Coupled CH₃ and CD₃ tops in N,N-dimethylformamide

In N,N-dimethylformamide (SMILES CN(C)C=O), top 1 is a CH₃ on N and top 2 a CD₃ on N, with top 1 nearer to the O atom. Let φᵢ be top i's angle from the potential's minimum, right-handed about the bond that points out to it. With pᵢ = −i∂/∂φᵢ, yᵢ = 1 − cos 3φᵢ and sᵢ = sin 3φᵢ, the model on the torus is, in cm⁻¹,

H = 5.33p₁² + 2.89p₂² − 0.14p₁p₂ + 175y₁ + 413y₂ − 9y₁y₂ + 65s₁s₂.

The potential was fitted to MP2/def2-TZVP energies of relaxed structures (rms error 10 cm⁻¹), and the kinetic terms come from the moments of inertia; the rounded numbers define H. Each pᵢ is conserved modulo 3. Let E(σ₁,σ₂) be the lowest level with pᵢ ≡ σᵢ, and bound E(0,0), E(1,0), E(0,1), E(1,1) and E(1,−1) well enough to order them. All claims are about this model, not about experiment.

Bounds, including derived ones and the separated tops' levels, are rounded outwards (lower ones down, upper ones up), unless marked ≈. The percentage comes from the printed numbers.

First separate the tops, using −0.14p₁p₂ ≥ −0.07(p₁² + p₂²), −9y₁y₂ ≥ −4.5(y₁² + y₂²) and 65s₁s₂ ≥ −32.5(s₁² + s₂²), with y² = 2y − s². Then H ≥ h₁ + h₂, with h₁ = 5.26p₁² + 166y₁ − 28s₁² and h₂ = 2.82p₂² + 404y₂ − 28s₂². Plane waves with a bounded tail give their two lowest levels from below: h₁ has 51.38 and 153.408 for σ = 0, and 51.409 and 152.729 for σ = ±1; h₂ has 65.539 and 194.567 for σ = 0, and 65.539 and 194.567 for σ = ±1. The sum of the two tops' lowest levels bounds a sector's lowest level. The smaller sum with one top excited, β, bounds its next level.

sector | separable bound | β
(0,0) | 116.919 | 218.947
(1,0) | 116.948 | 218.268
(0,1) | 116.919 | 218.947
(1,1) | 116.948 | 218.268
(1,−1) | 116.948 | 218.268

Against the upper bound E(0,0) ≤ 132.257774 found below, this is 15.3 too low (12% of E(0,0), in 500 ms), whereas the product state closest to the last Ritz vector below gives E(0,0) ≤ 133.10, 0.84 higher. Switching on one coupling at a time (uncertified), −0.14p₁p₂ moves the level by −0.0050 and leaves a slack of 1.2; −9y₁y₂ moves the level by −0.15 and leaves a slack of 0.38; 65s₁s₂ moves the level by −0.70 and leaves a slack of 14.

In waves with pᵢ = σᵢ + 3kᵢ, the diagonal is the kinetic energy plus 579, and the elements for a step in (p₁, p₂) are −83 for ±(3, 0), −202 for ±(0, 3), −18.5 for ±(3, 3) and 14 for ±(3, −3). Keep |kᵢ| ≤ M. The Ritz vector's mean and variance, evaluated exactly, go into Temple's inequality with β. In the table it first beats the separable bound at M = 3, where it is 133.548 − 820.77/(218.947 − 133.548) ≈ 123.94 for E(0,0). Differences between sectors are taken before the levels' bounds are rounded.

M | E(0,0) | E(1,0) − E(0,0) | E(0,1) − E(0,0) | E(1,1) − E(1,−1) | time
1 | [−1475, 206] | [−2204, 1683] | [−2037, 1682] | [−2839, 2881] | 10 ms
2 | [76, 144] | [−70, 68] | [−70, 69] | [−74, 74] | 20 ms
3 | [123.9, 133.6] | [−10, 10] | [−11, 10] | [−12, 12] | 30 ms
4 | [131.47, 132.35] | [−0.9, 0.9] | [−1.2, 1.0] | [−1.3, 1.3] | 50 ms
5 | [132.218, 132.261] | [−0.024, 0.062] | [−0.07, 0.05] | [−0.07, 0.07] | 70 ms
6 | [132.2566, 132.2579] | [0.0183, 0.0208] | [−0.0022, 0.0013] | [−0.0023, 0.0023] | 100 ms
7 | [132.257754, 132.257775] | [0.019511, 0.019551] | [−4.2×10⁻⁵, 2.2×10⁻⁵] | [−4.4×10⁻⁵, 4.4×10⁻⁵] | 100 ms
8 | [132.257773, 132.257774] | [0.019531, 0.019532] | [−2.3×10⁻⁷, 5.1×10⁻⁷] | [−6×10⁻⁷, 6×10⁻⁷] | 200 ms
9 | [132.257773, 132.257774] | [0.019531, 0.019532] | [2.762×10⁻⁷, 2.820×10⁻⁷] | [−4.3×10⁻⁹, 4.2×10⁻⁹] | 200 ms
10 | [132.257773, 132.257774] | [0.019531, 0.019532] | [2.8031×10⁻⁷, 2.8035×10⁻⁷] | [−9.3×10⁻¹¹, −4.5×10⁻¹¹] | 400 ms
11 | [132.257773, 132.257774] | [0.019531, 0.019532] | [2.8033×10⁻⁷, 2.8034×10⁻⁷] | [−6.892×10⁻¹¹, −6.873×10⁻¹¹] | 400 ms
12 | [132.257773, 132.257774] | [0.019531, 0.019532] | [2.8033×10⁻⁷, 2.8034×10⁻⁷] | [−6.8828×10⁻¹¹, −6.8826×10⁻¹¹] | 700 ms

The sign of E(1,0) − E(0,0) is fixed at M = 6, the sign of E(0,1) − E(0,0) is fixed at M = 9 and the sign of E(1,1) − E(1,−1) is fixed at M = 10. The last row's bounds also put E(1,0) − E(0,1) in [0.019531, 0.019532] and E(1,1) − E(1,0) in [2.8020×10⁻⁷, 2.8021×10⁻⁷], so the order in N,N-dimethylformamide is E(0,0) < E(0,1) < E(1,0) < E(1,1) < E(1,−1). The splitting E(1,0) − E(0,0) is 585.52 to 585.56 MHz. For independent tops the splittings would add; here the mean of E(1,±1) departs from that by an amount in [−1.03×10⁻¹⁰, −1.02×10⁻¹⁰]. Alone, and uncertified, −0.14p₁p₂ would make E(1,1) − E(1,−1) equal to −3.3×10⁻¹¹, and 65s₁s₂ to −2.8×10⁻¹².

Gaps and ratios use the printed bounds unless stated. Intermediate decimals and uncertified values are each rounded from full precision. The conclusions use the row M = 12.